Bosons with pair hopping on the Lieb lattice at filling 1

Each site of the infinite Lieb lattice (A sites at the corners of squares and B sites on their edges) holds any number of bosons, n = b†b. An A site (1/3 of all) has 4 neighbours, and a B site has 2 neighbours.
H = −Σ_⟨ij⟩ K_ij + Σ u_i, with K_ij = b_i†b_j + 0.1b_i†²b_j² + h.c. and u = ¾n(n − 1).
Bound e, the lowest energy per site at mean density ⟨n⟩ = 1.

Bounds and percentage ranges are rounded outwards (lower ends down, upper ends up). Gaps and other percentages come from the printed numbers.

Anderson's bound writes H as a sum of overlapping cluster Hamiltonians h, each at least its lowest level. A chemical potential handles the density: replacing u by v = u + 1.92n shifts e by 1.92. Each h conserves N = Σ n, so small N can be diagonalized (levels at or near the minimum are rounded down, to certified floors). For the tail of large N, h is bounded by a sum of one-site floors, since K_ij ≤ κ_i + κ_j with κ = 0.9n + 0.1n².
A bond, from A to B, has h = −K₁₂ + ¼v₁ + ½v₂. On |0, 2⟩, |1, 1⟩, |2, 0⟩ it is [2.67, −√2, −0.2; −√2, 1.44, −√2; −0.2, −√2, 1.335]. For N = 0…7 the lowest levels are 0, −0.308, −0.4647, −0.4651, −0.308, 0.006, 0.478, 1.108. For whole n the floor is 0.0875n² − 0.6075n ≥ 0.6n − 4.165 on A and 0.275n² − 0.315n ≥ 0.6n − 0.73 on B, so h ≥ 0.6N − 4.895, which is at least −0.095 from N = 8 on. So e ≥ −1.92 + 4/3 × (−0.4651) ≥ −2.541.

For the star of bonds around an A site, let h be u + 2n at the centre, plus the mean of 2u + 4n − 4K over its 4 neighbours. For N = 0…7 the lowest levels are 0, −0.562, −0.956, −1.208, −1.3313, −1.3306, −1.209, −0.968, and none is below −0.610 from there to N = 12. For whole n the floor is 0.35n² − 2.35n ≥ 0.9n − 7.5 on the centre and 0.275n² − 0.275n ≥ 0.9n − 1.25 on each of 4 tips, so h ≥ 0.9N − 12.5, which is at least −0.8 from N = 13 on. The stars add up to H with u replaced by u + 2n, so e ≥ −2 + 1/3 × (−1.3313) ≥ −2.444.

Trial states bound e from above. The best Gutzwiller product of one-site states that was found has probabilities P(0), P(1), … ≈ 0.213, 0.392, 0.268, 0.099, 0.023, 0.004, 0.001, <0.001, … with |⟨b⟩| = 1.15 on A, and 0.401, 0.409, 0.153, 0.032, 0.004, 0.001, <0.001, … with |⟨b⟩| = 0.91 on B. From its unrounded amplitudes, on-site energy 0.654 and hopping −3.017 give e ≤ −2.363. Products of clusters of 2 and 1 sites, holding 1/4 of the bonds, give −2.366. Those of 4 sites, holding 9/16 of the bonds, give −2.371.

In the table, a cluster's bonds first have equal weights within a class, each with its share of its ends. Then each u, n and bond gets its own weight. The chemical potential is optimized for every entry. Sectors up to the listed N (lower for a row's smaller clusters) are certified one by one, on symmetric states, which hold the lowest level by Perron–Frobenius. A double star is a bond and every bond that touches it. An asterisk means that the tail's floor is reached, so a higher N could do better. Gaps from the reweighted bounds to −2.371 are relative to T = 3.01, the size of the hopping energy in the cluster product.
clusters | sites | N ≤ | states in the largest sector | e ≥ (equal) | e ≥ (reweighted) | gap | seconds
bonds | 2 | 24 | 25 | −2.540 | −2.540 | 5.6% | 0.1
stars | 5, 3 | 20 | 717 | −2.454 | −2.444* | 2.4% | 0.7
double stars | 6 | 30 | 67077 | −2.435 | −2.431 | 2.0% | 38

Once averaged over the lattice's symmetries, a state has the same ⟨n⟩, ⟨u⟩ and ⟨K⟩ throughout each class, and reweighting exploits that. The optimum of the equally weighted double stars has these uncertified averages:
part | averages | its best share of the class's u or K
α: 1 B site of degree 2 | ⟨n⟩ = 0.83, ⟨u⟩ = 0.35 | 0.49
β: 1 A site of degree 4 | ⟨n⟩ = 1.35, ⟨u⟩ = 1.00 | 0.91
γ: 3 B sites of degree 1 | ⟨n⟩ = 0.82, ⟨u⟩ = 0.34 | 0.51
δ: 1 A site of degree 1 | ⟨n⟩ = 1.35, ⟨u⟩ = 0.92 | 0.09
1 bond α–β | ⟨K⟩ = 2.23 | 0.33
3 bonds β–γ | ⟨K⟩ = 2.25 | 0.54
1 bond α–δ | ⟨K⟩ = 2.25 | 0.13
After reweighting, ⟨u⟩ = 0.35 on B sites, ⟨u⟩ = 0.97 to 1.00 on A sites and ⟨K⟩ = 2.24 to 2.25 on bonds. Leaving the weights of n, of u or of the bonds unoptimized gives −2.432, −2.434 or −2.433. With all weights free, also making equivalent sites agree on every P(n) up to n = 4 adds nothing visible. Thus −2.431 ≤ e ≤ −2.371, and the Gutzwiller bound is too high by 0.26% to 2.3% of T.

With the hopping scaled by s, using reweighted stars:
s | e ≥ | Gutzwiller e ≤ | its largest |⟨b⟩|
1/4 | −0.319 | −0.248 | 0.97
1/2 | −0.978 | −0.896 | 1.09
3/4 | −1.701 | −1.616 | 1.13
5/4 | −3.197 | −3.122 | 1.16
As e is concave in s, the true hopping energy at s = 1 is at least (−3.197 + 2.371)/0.25 = −3.304 and at most (−2.371 + 0.978)/0.5 = −2.786.